Critical couplings of the finite-range well (1 − r²)³/r in two dimensions, from Birman–Schwinger traces

In the continuum in two dimensions, H = −∇² − g v(r) (ħ = 1, mass ½), with v(r) = (1 − r²)³/r for r < 1 and v = 0 beyond. Bound states with |m| = 1 appear at couplings g₁ < g₂ < …. Bound the first two from the sums Tₙ = Σⱼ gⱼ⁻ⁿ, then repeat for |m| = 2 and for |m| = 3.

Bounds are rounded outwards (lower ones down, upper ones up). Percentages come from the printed numbers.

At zero energy the radial function is r f, with f″ + 3f′/r = −g v f and f(0) = 1. It joins 1/r at r = 1 when the Jost function D(g) = f(1) + f′(1)/2 vanishes. In f = Σ(−g)ⁿfₙ, with f₀ = 1, the step from v fₙ to fₙ₊₁ turns r^p into r^(p+2)/((p + 2)(p + 4)). With D = Σ(−g)ⁿdₙ, so that dₙ₊₁ = ∫₀¹ r v fₙ dr/2:

v f₀ = 1/r − 3r + 3r³ − r⁵
f₁ = r/3 − r³/5 + 3r⁵/35 − r⁷/63
d₁ = 1/2 − 1/2 + 3/10 − 1/14 = 8/35 ≈ 0.2285714
v f₁ = 1/3 − 6r²/5 + 59r⁴/35 − 76r⁶/63 + 53r⁸/105 − 2r¹⁰/15 + r¹²/63
f₂ = r²/24 − r⁴/20 + 59r⁶/1680 − 19r⁸/1260 + 53r¹⁰/12600 − r¹²/1260 + r¹⁴/14112
d₂ = 1/12 − 3/20 + 59/420 − 19/252 + 53/2100 − 1/180 + 1/1764 = 823/44100 ≈ 0.01866213
d₃ ≈ 0.0007891740, d₄ ≈ 0.00002045156, d₅ ≈ 3.583326×10⁻⁷, d₆ ≈ 4.529422×10⁻⁹

Decimals are shown rounded, and later steps use unrounded values. D is the determinant Π(1 − g/gⱼ) of a positive kernel, so T₁ = d₁, T₂ = d₁T₁ − 2d₂, and so on by Newton's identities:

T₂ = 64/1225 − 823/22050 = 47/3150 ≈ 0.01492063
T₃ = 188/55125 − 1646/385875 + 506361283/213878164500 ≈ 0.001512323
T₄ ≈ 0.00034567380 − 0.00027845085 + 0.00018038264 − 0.00008180626 ≈ 0.0001657993
T₅ ≈ 0.00001856582, T₆ ≈ 2.092511×10⁻⁶

Positivity means Tₙ^(−1/n) < g₁ < Tₙ₋₁/Tₙ. By Bonferroni's inequalities, the first zero of D cut off at order n is a lower bound for odd n and an upper one for even n. A validated node count gives 8.84445 < g₁ < 8.84446, and brackets give each printed bound's relative error, from the middle of that interval.

n | Tₙ^(−1/n) | Tₙ₋₁/Tₙ | zero at order n
1 | 4.37 (51%) | none | 4.37 (51%)
2 | 8.18 (7.5%) | 15.32 (73%) | none
3 | 8.71 (1.5%) | 9.87 (12%) | 7.53 (15%)
4 | 8.812 (0.37%) | 9.13 (3.2%) | 9.68 (9.4%)
5 | 8.8360 (0.096%) | 8.931 (0.98%) | 8.792 (0.59%)
6 | 8.8420 (0.028%) | 8.873 (0.32%) | 8.8492 (0.054%)

Four traces also define a 2×2 Ritz problem, (T₁ − gT₂)(T₃ − gT₄) = (T₂ − gT₃)², or g² − 82.11723g + 659.0324 = 0. Its roots G₁ ≈ 9.0152 and G₂ ≈ 73.102 give g₁ ≤ 9.02, 1.6 times closer than T₃/T₄, and g₂ ≤ 73.2. Taking G₂⁻⁴ ≈ 3.50×10⁻⁸ out of T₄ raises that trace's bound from 8.81260 to g₁ ≥ 8.81307, which removes 1.5% of its error. Taking G₁⁻² ≈ 0.012304 out of T₂ gives g₂ ≥ 19.5, which is 25% below the node count's g₂ ≈ 25.927.

For |m| = 2, the divisor is (p + 2)(p + 6) and D = f(1) + f′(1)/4:
v f₀ = 1/r − 3r + 3r³ − r⁵
f₁ = r/5 − r³/7 + r⁵/15 − r⁷/77
d₁ = 1/4 − 1/4 + 3/20 − 1/28 = 4/35 ≈ 0.1142857
v f₁ = 1/5 − 26r²/35 + 23r⁴/21 − 324r⁶/385 + 21r⁸/55 − 122r¹⁰/1155 + r¹²/77
f₂ = r²/60 − 13r⁴/560 + 23r⁶/1260 − 27r⁸/3080 + 3r¹⁰/1100 − 61r¹²/110880 + r¹⁴/19404
d₂ = 1/40 − 13/280 + 23/504 − 81/3080 + 21/2200 − 61/27720 + 1/4312 = 5321/970200 ≈ 0.005484436
d₃ ≈ 0.0001509084, d₄ ≈ 2.728453×10⁻⁶
T₂ = 16/1225 − 5321/485100 = 29/13860 ≈ 0.002092352
T₃ = 29/121275 − 5321/8489250 + 710072221/1568439873000 = 583087/8962513560 ≈ 0.00006505842
T₄ ≈ 7.435248×10⁻⁶ − 0.00001147537 + 0.00001724667 − 0.00001091381 ≈ 2.292738×10⁻⁶
Then g² − 222.9867g + 5414.839 = 0, so 25.70 ≤ g₁ ≤ 27.8 and, from T₃, 38.0 ≤ g₂ ≤ 196.

For |m| = 3, the divisor is (p + 2)(p + 8) and D = f(1) + f′(1)/6:
v f₀ = 1/r − 3r + 3r³ − r⁵
f₁ = r/7 − r³/9 + 3r⁵/55 − r⁷/91
d₁ = 1/6 − 1/6 + 1/10 − 1/42 = 8/105 ≈ 0.07619048
v f₁ = 1/7 − 34r²/63 + 943r⁴/1155 − 1396r⁶/2145 + 13861r⁸/45045 − 438r¹⁰/5005 + r¹²/91
f₂ = r²/112 − 17r⁴/1260 + 943r⁶/83160 − 349r⁸/60060 + 13861r¹⁰/7207200 − 73r¹²/180180 + r¹⁴/25480
d₂ = 48857/18918900 ≈ 0.002582444
d₃ ≈ 0.00005247038, d₄ ≈ 7.255032×10⁻⁷
T₂ = 64/11025 − 48857/9459450 = 173/270270 ≈ 0.0006401006
T₃ = 692/14189175 − 97714/496621125 + 1313005459/8341248415500 ≈ 9.423078×10⁻⁶
T₄ ≈ 7.179488×10⁻⁷ − 1.6530241×10⁻⁶ + 3.9977434×10⁻⁶ − 2.9020127×10⁻⁶ ≈ 1.606554×10⁻⁷
Then g² − 442.1764g + 21951.10 = 0, so 49.9 ≤ g₁ ≤ 57.0 and, from T₃, 62.8 ≤ g₂ ≤ 386.

In these two cases node counts give g₁ ≈ 26.145 and 51.794, and g₂ ≈ 52.575 and 87.464, so g₂/g₁ goes from 2.93 to 2.01 and 1.69. Bargmann's 1/T₁ now falls short of g₁ by 67% and 75%, and T₂^(−1/2) by 16% and 24%. These intervals don't order the second |m| = 1 level and the first |m| = 3 level, which the node count puts at g ≈ 25.927 and 51.794.